Temple and Lehmann bounds for a power plus a logarithm in two dimensions, |m| = 1

In the continuum in two dimensions, H = −∇² + V(r) (ħ = 1, mass ½), with V(r) = r² + ln r. Bound the lowest level E with |m| = 1, using N-term polynomials in r times r^(3/2) e^(−1.5r) or in r² times r^(3/2) e^(−0.6r²) as reduced radial functions. Errors are relative to the kinetic energy.

Bounds are rounded outwards (lower ones down, upper ones up), and Temple's parameter ρ is rounded down. Errors and the gap come from the printed numbers.

Temple's bound, E ≥ ⟨H⟩ − σ²/(ρ − ⟨H⟩) with σ² = ⟨H²⟩ − ⟨H⟩², follows from (H − E)(H − ρ) ≥ 0. It needs a ρ above ⟨H⟩ and no higher than the rest of this sector's spectrum. Interval arithmetic shows V + 0.75/r² ≥ 50.954 + 0.01526784/sinh²(0.16r) − 51.144704 sech²(0.16r). That Pöschl–Teller potential, a constant plus α²s(s − 1)/sinh²(αr) − α²b(b + 1) sech²(αr) with α = 0.16, s = 1.42 and b = 44.2, adds −α²(b − s − 2n)² to that constant for n nodes. It therefore has its second level at 50.954 − (0.16·40.78)² ≈ 8.381, so take ρ = 8.3. For reference, node counting gives 4.1768962 < E < 4.1768963, with a kinetic energy near 2.27. The tables give the N-term Ritz upper bound, that state's variance and Temple bound, and Lehmann's lower bound. Brackets give errors from the middle of the node count's interval.

For u = r^(3/2) e^(−1.5r), Hu/u = 4.5/r − 2.25 + r² + ln r. ⟨1/r⟩ = 1, ⟨r²⟩ = 20/9 ≈ 2.22222 and ⟨ln r⟩ ≈ 0.157505, so ⟨H⟩ ≈ 4.62973. The square is 20.25/r² − 20.25/r + 5.0625 + 9r − 4.5r² + r⁴ + ln²(r) + 9 ln(r)/r − 4.5 ln r + 2r² ln r, so ⟨H²⟩ ≈ 30.3750 − 20.2500 + 5.0625 + 12.0000 − 10.0000 + 10.3704 + 0.3086 − 1.5825 − 0.7088 + 2.7000 ≈ 28.275 and σ² ≈ 6.841. Temple subtracts 6.841/3.670 ≈ 1.864.
With u normalized and ru added, the matrices of 1, H and H² are S ≈ [[1, 1.33333], [1.33333, 2.22222]], H ≈ [[4.62973, 6.48778], [6.48778, 13.7204]] and G ≈ [[28.2753, 37.6915], [37.6915, 115.503]]. From the unrounded entries, Ritz's equation is λ² − 15.0928λ + 48.2181 ≈ 0. Lehmann's bound, the best Temple bound in the span, is the root below ρ of det(G − ρH − λ(H − ρS)), here λ² − 29.2111λ + 76.5062 ≈ 0.
N | Ritz | its σ² | its Temple bound | Lehmann
1 | 4.63 (20%) | 6.84 | 2.76 (62%) | 2.76 (62%)
2 | 4.60 (19%) | 7.96 | 2.44 (77%) | 2.90 (56%)
3 | 4.325 (6.5%) | 2.42 | 3.71 (21%) | 3.97 (9.1%)
4 | 4.201 (1.1%) | 0.862 | 3.99 (8.2%) | 4.108 (3.0%)
6 | 4.189 (0.53%) | 0.481 | 4.07 (4.7%) | 4.148 (1.3%)
8 | 4.17778 (0.039%) | 0.0807 | 4.158 (0.83%) | 4.1712 (0.25%)
At N = 8 (0.2 s), the Ritz state's innermost 1% of probability carries 74% of σ², and its outermost 1% carries 11%.

For u = r^(3/2) e^(−0.6r²), Hu/u = 4.8 − 0.44r² + ln r. ⟨r²⟩ = 5/3 ≈ 1.666667 and ⟨ln r⟩ ≈ 0.1202314, so ⟨H⟩ ≈ 4.186898. The square is 23.04 − 4.224r² + 0.1936r⁴ + ln²(r) + 9.6 ln r − 0.88r² ln r, so ⟨H²⟩ ≈ 23.040000 − 7.040000 + 0.806667 + 0.175689 + 1.154221 − 0.543006 ≈ 17.593571 and σ² ≈ 0.06346. Temple subtracts 0.06346/4.113 ≈ 0.01543.
Adding r²u gives S ≈ [[1, 1.66667], [1.66667, 4.16667]], H ≈ [[4.1869, 6.78372], [6.78372, 22.7926]] and G ≈ [[17.5936, 26.9036], [26.9036, 141.69]]. From the unrounded entries, Ritz's equation is λ² − 12.69046λ + 35.57634 ≈ 0. Lehmann's is λ² − 14.07956λ + 41.33132 ≈ 0.
N | Ritz | its σ² | its Temple bound | Lehmann
1 | 4.1869 (0.44%) | 0.0635 | 4.1714 (0.24%) | 4.1714 (0.24%)
2 | 4.18061 (0.16%) | 0.0398 | 4.1709 (0.26%) | 4.1714 (0.24%)
3 | 4.17749 (0.026%) | 0.0118 | 4.1746 (0.10%) | 4.1748 (0.092%)
4 | 4.17720 (0.013%) | 0.00776 | 4.1753 (0.070%) | 4.1753 (0.070%)
6 | 4.176986 (0.0040%) | 0.00356 | 4.17612 (0.034%) | 4.17613 (0.034%)
8 | 4.176934 (0.0017%) | 0.00203 | 4.17644 (0.020%) | 4.17644 (0.020%)
At N = 8 (0.2 s), the Ritz state's innermost 1% of probability carries 62% of σ², and its outermost 1% carries 7%. The node count's ρ = 8.44 would take Lehmann's bound to 4.17652 (0.017%).

With ρ = 8.3, the tables give at best 4.17644 ≤ E ≤ 4.176934, a gap of 0.022%.